Hydrogen in a spherical cavity with a screening cloud: local-energy bounds

In atomic units, H = −½∇² − 1/r + 1 − (4/27)r² acts in the 3D continuum region r < 1.5, with ψ = 0 at r = 1.5. The terms after the first two are the potential of a uniform cloud of charge −1 that fills the ball. Bound E, the second level with ℓ = 1, from both sides. Levels are counted within that sector.

Bounds, including intermediate ones, are rounded outwards (lower ones down, upper ones up). Gaps and shortfalls come from the printed numbers.

The terms 1 − (4/27)r² are at least 2/3. Removing the wall at r = 1.5 lowers every level, to the Coulomb level n = 1 + 2 = 3, so E ≥ −1²/(2·3²) + 2/3 ≥ 0.6111. A share 0.097 of the kinetic energy holds −1/r above its level n = 2, −0.125/0.097. The other 0.903 sees the empty cavity, whose second level exceeds 13.26, so E ≥ 0.903·13.26 − 0.125/0.097 + 2/3 ≥ 11.35. The tangent 1/r ≤ (11/32)/r² + 8/11 turns the empty cavity's Bessel order 3/2 into 5/4. That function's second positive zero exceeds 7.372, so E ≥ 7.372²/4.5 − 8/11 + 2/3 ≥ 12.01.

Put r = 1.5x and write the radial function as r f(x). On 0 < x < 1,
  Hf = [−2x f″ − 8f′ − (6 − 9x + 3x³)f]/(9x).
The boundary condition is f(1) = 0. Any such f with one simple node and a bounded local energy e = Hf/f is the second eigenfunction of H − e, with eigenvalue 0, so E lies between the extremes of e. The node is put at x = 4/7. For e to stay finite, f needs f′(0) = −(3/4)f(0) (the cusp), f″(1) = −4f′(1) and f″(4/7) = −7f′(4/7).

Degree 5 allows:
  f = (1 − x)(4 − 7x)(352 + 704x − 1474x² + 553x³) = 1408 − 1056x − 11176x² + 23354x³ − 16401x⁴ + 3871x⁵,
  f′ = −1056 − 22352x + 70062x² − 65604x³ + 19355x⁴,
  f″ = −22352 + 140124x − 196812x² + 77420x³,
  9x·Hf = 242528x − 783192x² + 673524x³ + 2080x⁴ − 137307x⁵ − 35223x⁶ + 49203x⁷ − 11613x⁸,
  e = (60632 − 29060x − 17640x² + 2865x³ + 4422x⁴ − 1659x⁵)/(3168 + 6336x − 13266x² + 4977x³).
Expand both polynomials in x^j(1 − x)^(5 − j):
j | numerator | denominator | ratio
0 | 60632 | 3168 | 19.14
1 | 274100 | 22176 | 12.36
2 | 472440 | 43758 | 10.80
3 | 381905 | 34875 | 10.95
4 | 144152 | 11340 | 12.71
5 | 19560 | 1215 | 16.10
The denominators are positive, so f has no other zero and e is a weighted mean of the ratios. Rows 2 and 0, rounded outwards, prove 10.79 ≤ E ≤ 19.14.

Degree 8 does better:
  f = (1 − x)(4 − 7x)(352 + 704x − 436x² − 1467x³ + 555x⁴ + 891x⁵ − 455x⁶) = 1408 − 1056x − 7024x² + 3856x³ + 15305x⁴ − 12810x⁵ − 7736x⁶ + 11242x⁷ − 3185x⁸,
  f′ = −1056 − 14048x + 11568x² + 61220x³ − 64050x⁴ − 46416x⁵ + 78694x⁶ − 25480x⁷,
  f″ = −14048 + 23136x + 183660x² − 256200x³ − 232080x⁴ + 472164x⁵ − 178360x⁶,
  9x·Hf = 159488x − 106176x² − 947656x³ + 970842x⁴ + 1071165x⁵ − 1654322x⁶ + 377569x⁷ + 158718x⁸ − 5457x⁹ − 33726x¹⁰ + 9555x¹¹,
  e = (39872 + 83104x − 78154x² − 117645x³ + 81037x⁴ + 15150x⁵ − 5760x⁶ − 2673x⁷ + 1365x⁸)/(3168 + 6336x − 3924x² − 13203x³ + 4995x⁴ + 8019x⁵ − 4095x⁶).
Expand both polynomials in x^j(1 − x)^(8 − j):
j | numerator | denominator | ratio
0 | 39872 | 3168 | 12.586
1 | 402080 | 31680 | 12.692
2 | 1619990 | 129132 | 12.545
3 | 3391447 | 273717 | 12.390
4 | 4020182 | 323640 | 12.422
5 | 2741240 | 216657 | 12.652
6 | 1038752 | 80802 | 12.856
7 | 198960 | 15984 | 12.447
8 | 16296 | 1296 | 12.574
Rows 3 and 6 prove 12.390 ≤ E ≤ 12.856. Subdivision sharpens that to 12.499 ≤ E ≤ 12.636, with e least near x = 0.40.

The next level in the sector is Δ ≈ 12.9 higher. Polynomials that share a numerical solution's node, near x = 0.5705, are fitted to flatten e about its energy. Checked exactly, they give:
degree | lower | upper | gap/Δ | seconds
7 | 12.33 | 12.82 | 0.038 | 0.01
9 | 12.552 | 12.574 | 0.0017 | 0.02
11 | 12.56393 | 12.56442 | 3.8e-5 | 0.03
13 | 12.5641754 | 12.5641839 | 6.6e-7 | 0.04

At E ≈ 12.564 the eigenfunction's series begins 1 − 0.75x − 4.98x² + 3.00x³ + 8.88x⁴ − 4.54x⁵, and f/1408 begins 1 − 0.75x − 4.99x² + 2.74x³ + 10.9x⁴ − 9.10x⁵. The printed f of degree 8 has ⟨r⟩ ≈ 0.8034, against 0.8049 for the eigenfunction (both uncertified). Its bounds are 0.011 Δ apart, while its mean energy is only 1.2e-5 Δ below E (from unrounded values). With the node held at 4/7, the fit of degree 13 gives only 12.50 ≤ E ≤ 12.64, a gap of 0.011 Δ. The comparison bounds fall short of the best upper bound by 0.93 Δ (free atom), 0.094 Δ (shared kinetic energy) and 0.043 Δ (inverse-square tangent).

Local-energy bounds on the lowest level at four values of ℓ:
ℓ | lower | upper
0 | 1.357 | 1.358
1 | 4.111 | 4.112
2 | 7.141 | 7.142
3 | 10.676 | 10.677
So E lies above the lowest levels of ℓ = 0, 1, 2 and 3.